Bounds from concavity in the pair-hopping model on a chain with four-rings and four sites per cell at n = 1/2

Spin-½ electrons move on an infinite one-dimensional lattice with sites A, B, C and D in each cell. Each cell's bonds, with the far end's cell offset in brackets, are of three types:
  α: A–B, A–C, B–D, C–D
  β: A–A(1), D–D(1)
  γ: B–C(1)
Coordination numbers are 4 for A and D, and 3 for B and C.

  H = Σ_bonds [−t T_ij − W P_ij] + Σ_sites U d_i,

with T_ij = Σ_σ (c†_iσ c_jσ + h.c.), n_i = n_i↑ + n_i↓, d_i = n_i↑ n_i↓ and P_ij = c†_i↑ c†_i↓ c_j↓ c_j↑ + h.c. Here t = 1, W = 2 and U = 4. There are n = 1/2 electrons per site, or 2 per cell, and e is the ground-state energy per site. What do energy bounds at other values of W prove about w = ⟨∂H/∂W⟩ per site, in any ground state at W = 2?

Bounds on e and w are rounded outwards (lower ones down, upper ones up). Gaps come from the printed numbers.

Here w = −⟨P_ij on α bonds⟩ − 0.5⟨P_ij on β bonds⟩ − 0.25⟨P_ij on γ bonds⟩, averaged over equivalent terms. The ground state at W = 2 is a trial state at any other W, so e(W) ≤ e(2) + (W − 2)w. A lower bound at a larger W therefore limits w from below, and one at a smaller W from above.

Lower bounds come from Anderson's argument. In a symmetry-averaged state equivalent terms have equal means, so one cell of H − μ Σ n_i has the same mean as any cluster operator h with the same total coefficient for each type of term. That mean is at least the lowest level of h over all particle numbers. The equivalent sites are A ~ D and B ~ C. The coefficients are optimized on the sites A0 B0 A1 C1, and then on A0 B0 C0 D0 A1 B1 C1 D1, there with T_ij and S_i·S_j allowed on further pairs (S_i the spin at i), in 3 s a point. Sites are named by position, so B1 is site B of cell 1. Upper bounds are from matrix-product states of bond dimension up to 56. The gap between the two is given relative to the energy that the upper bound gains over uncorrelated sites, filled at random so as to minimize just the on-site terms. These have energy 0.

At W = 2, with sites numbered from 1 as listed, the coefficients on four sites, at μ = −0.18, round to
  h = −4(T_12 + T_34)/2 − 2 T_13 − T_24 − 8(P_12 + P_34)/2 − 4 P_13 − 2 P_24 + 8(d_1 + d_3)/2 + 8(d_2 + d_4)/2 + 0.36(n_1 + n_3)/2 + 0.36(n_2 + n_4)/2.
With 0, 1, 2, … electrons the lowest levels are about 0.00, −3.38, −7.828, −7.44, −7.828, −3.08, 0.89, 9.70, 17.44. The proved minimum gives e ≥ [−7.8285 − 0.18 × 2]/4 ≥ −2.048.

At W = 4, the coefficients on four sites, at μ = −1.41, round to
  h = −4(T_12 + T_34)/2 − 2 T_13 − T_24 − 16(P_12 + P_34)/2 − 8 P_13 − 4 P_24 + 8(d_1 + d_3)/2 + 8(d_2 + d_4)/2 + 2.82(n_1 + n_3)/2 + 2.82(n_2 + n_4)/2.
The levels are about 0.00, −2.15, −9.909, −6.92, −9.904, −0.10, 3.73, 18.31, 27.28. The proved minimum gives e ≥ [−9.9088 − 1.41 × 2]/4 ≥ −3.183.

The table's other lower bounds, including all those on 8 sites, come from separate certificates that are not shown. Unless stated otherwise, what follows uses the better lower bound in each row.
W | lower bound, 4 sites | lower bound, 8 sites | upper bound | gap
0 | −1.591 | −1.157 | – | –
0.5 | −1.659 | −1.200 | – | –
1 | −1.751 | −1.277 | −1.084 | 18%
1.5 | −1.878 | −1.388 | – | –
2 | −2.048 | −1.545 | −1.212 | 27%
3 | −2.534 | −2.002 | – | –
4 | −3.183 | −2.607 | −2.198 | 19%
6 | −4.727 | −4.015 | – | –
8 | −6.399 | −5.520 | – | –

The chords from W = 2 are:
  to 0: w ≤ (−1.212 + 1.157)/2 ≤ −0.027
  to 0.5: w ≤ (−1.212 + 1.200)/1.5 ≤ −0.008
  to 1: w ≤ (−1.212 + 1.277) ≤ 0.065
  to 1.5: w ≤ (−1.212 + 1.388)/0.5 ≤ 0.352
  to 3: w ≥ (−2.002 + 1.212) ≥ −0.790
  to 4: w ≥ (−2.607 + 1.212)/2 ≥ −0.698
  to 6: w ≥ (−4.015 + 1.212)/4 ≥ −0.701
  to 8: w ≥ (−5.520 + 1.212)/6 ≥ −0.718
So −0.698 ≤ w ≤ −0.027, from W = 4 and 0. The trial state has −0.258 (uncertified). With four sites the range is −0.865 to 0.190. The short chord to 3 is not the best, and over so small a step the gap 0.333 amounts to 0.33 in w.

At W = 1 the best chords go to 3 and 0: w ≥ (−2.002 + 1.084)/2 ≥ −0.459 and w ≤ (−1.084 + 1.157) ≤ 0.073, against −0.071 in the trial state.
At W = 4 the best chords go to 8 and 2: w ≥ (−5.520 + 2.198)/4 ≥ −0.831 and w ≤ (−2.198 + 1.545)/2 ≤ −0.326, against −0.623 in the trial state.
These two ranges overlap, so they do not prove that w changes at all. Concavity also fills in the table: e(2.5) is at least the average of −1.545 and −2.002, so at least −1.774, and at most −1.212 + 0.5 × (−0.027) ≤ −1.225.